Four estimates tested against bounds for two electrons on a graph of five sites and seven bonds

The bonds ⟨ij⟩ are 1–2, 1–3, 2–3, 2–4, 2–5, 3–4, 3–5. An up and a down electron hop with amplitude −t, and have energy U on the same site and V on bonded sites. On which side of the lowest eigenvalue E₀ do the usual estimates from three moments of a state φ fall?
  (a) t = 1 on 2–3 and 2 elsewhere; U = −4; V = 3; φ is built from a configuration of lowest energy
  (b) t = 1; U = 4; V = 2; φ is built from a configuration of lowest energy
  (c) t = 2 on 2–3 and 1 elsewhere; U = 2; V = −2; φ is built from a configuration of lowest energy

Bounds are rounded outwards (lower ones down, upper ones up), while estimates and Ritz values are rounded to the nearest. Percentages come from the rounded numbers as printed.

(a) Let ψ depend on the particles' sites, in the order named. No off-diagonal element is positive, so by Perron–Frobenius some ground state is nonnegative and has every symmetry. Up to the site permutations (1 4 5), (1 4) and (2 3), and exchanging the electrons, the amplitudes (with their weights) are ψ₁ on [1,1] (3), ψ₂ on [1,2] (12), ψ₃ on [1,4] (6), ψ₄ on [2,2] (2), ψ₅ on [2,3] (2). The weight w counts the configurations that share an amplitude. H is symmetric for the squared norm Σ wψ², and ⟨H⟩ = Σ wψ(Hψ)/Σ wψ². On the amplitudes, H acts as
  (Hψ)₁ = −4ψ₁ − 8ψ₂
  (Hψ)₂ = −2ψ₁ + 2ψ₂ − 4ψ₃ − 2ψ₄ − 2ψ₅
  (Hψ)₃ = −8ψ₂
  (Hψ)₄ = −12ψ₂ − 4ψ₄ − 2ψ₅
  (Hψ)₅ = −12ψ₂ − 2ψ₄ + 3ψ₅

φ = (1, 0, 0, 0, 0) has Hφ = (−4, −2, 0, 0, 0) and H²φ = (32, 4, 16, 24, 24). Its means of H, H² and H³ are −12/3, 96/3, −480/3, so its energy is η = −4, with variance σ² = 16 and third central moment κ = 96. In the span of φ and Hφ, the Ritz values are η + y ± √(y² + σ²) with y = κ/(2σ²), here −1 ± √(9 + 16) ≈ −6.000, 4.000, and φ's squared overlap with the lower state is p = [1 + y/√(y² + σ²)]/2 ≈ 0.800.

For any positive ψ, the lowest level is a weighted average of the entry-by-entry ratios Hψ/ψ, as the overlap of ψ with that nonnegative ground state shows. So the least ratio is a lower bound (Barta), while ⟨H⟩ is an upper bound. ψ = (21, 17, 13, 38, 21) gives Hψ = (−220, −178, −136, −398, −217), with ratios of about −10.48, −10.47, −10.46, −10.47, −10.33. The least gives E₀ ≥ −220/21 ≥ −10.4762, and ⟨H⟩ = (−13860 − 36312 − 10608 − 30248 − 9114)/(1323 + 3468 + 1014 + 2888 + 882) ≤ −10.4586.

Hence −10.4762 ≤ E₀ ≤ −10.4586, a gap of 0.27% of the trial energy's depth below the best unsymmetrized configuration (at −4). Numerically (uncertified) E₀ ≈ −10.4588, so the lower bound has 99% of the slack.

Set against that enclosure, the estimates from φ (with the Ritz values and p unrounded) are
  Weinstein, η − σ: −8.000, above E₀
  Temple, η − σ²/(β − η) with the upper Ritz value for β: −6.000, above E₀
  Davidson, which multiplies the lower Ritz value's gain on η by 2 − p: −6.400, above E₀
  connected moments, η − σ⁴/κ: −6.667, above E₀
Temple's formula has returned the lower Ritz value, an upper bound: it needs a β that is at most the second level. Weinstein's interval η ± σ always holds some level, but here not the lowest.

(b) Now
  (Hψ)₁ = 4ψ₁ − 4ψ₂
  (Hψ)₂ = −ψ₁ + ψ₂ − 2ψ₃ − ψ₄ − ψ₅
  (Hψ)₃ = −4ψ₂
  (Hψ)₄ = −6ψ₂ + 4ψ₄ − 2ψ₅
  (Hψ)₅ = −6ψ₂ − 2ψ₄ + 2ψ₅

φ = (0, 0, 1, 0, 0) has Hφ = (0, −2, 0, 0, 0) and H²φ = (8, −2, 8, 12, 12). Its means of H, H² and H³ are 0/6, 48/6, 48/6, so η = 0, with σ² = 8 and κ = 8. The Ritz values are 1/2 ± √(1/4 + 8) ≈ −2.372, 3.372, and p ≈ 0.587.

ψ = (4, 8, 8, 9, 11) gives Hψ = (−16, −32, −32, −34, −44), with ratios of about −4, −4, −4, −3.78, −4. The least gives E₀ ≥ −4, and ⟨H⟩ = (−192 − 3072 − 1536 − 612 − 968)/(48 + 768 + 384 + 162 + 242) = −1595/401 ≤ −3.9775.

Hence −4 ≤ E₀ ≤ −3.9775, a gap of 0.57% of the trial energy's depth below the best unsymmetrized configuration (at 0). Numerically E₀ ≈ −3.9781, so the lower bound has 97% of the slack.

Set against that enclosure, the estimates from φ (with the Ritz values and p unrounded) are
  Weinstein: −2.828, above E₀
  Temple: −2.372, above E₀
  Davidson: −3.352, above E₀
  connected moments: −8.000, below E₀

(c) Now
  (Hψ)₁ = 2ψ₁ − 4ψ₂
  (Hψ)₂ = −ψ₁ − 4ψ₂ − 2ψ₃ − ψ₄ − ψ₅
  (Hψ)₃ = −4ψ₂
  (Hψ)₄ = −6ψ₂ + 2ψ₄ − 4ψ₅
  (Hψ)₅ = −6ψ₂ − 4ψ₄ − 2ψ₅

φ = (0, 1, 0, 0, 0) has Hφ = (−4, −4, −4, −6, −6) and H²φ = (8, 40, 16, 36, 60). Its means of H, H² and H³ are −48/12, 480/12, −3552/12, so η = −4, with σ² = 24 and κ = 56. The Ritz values are −17/6 ± √(49/36 + 24) ≈ −7.869, 2.203, and p ≈ 0.616.

ψ = (12, 31, 15, 39, 54) gives Hψ = (−100, −259, −124, −324, −450), with ratios of about −8.33, −8.35, −8.27, −8.31, −8.33. The least gives E₀ ≥ −259/31 ≥ −8.3549, and ⟨H⟩ = (−3600 − 96348 − 11160 − 25272 − 48600)/(432 + 11532 + 1350 + 3042 + 5832) ≤ −8.3369.

Hence −8.3549 ≤ E₀ ≤ −8.3369, a gap of 0.28% of the trial energy's depth below the best unsymmetrized configuration (at −2). Numerically E₀ ≈ −8.3370, so the lower bound has over 99% of the slack.

Set against that enclosure, the estimates from φ (with the Ritz values and p unrounded) are
  Weinstein: −8.899, below E₀
  Temple: −7.869, above E₀
  Davidson: −9.356, below E₀
  connected moments: −14.286, below E₀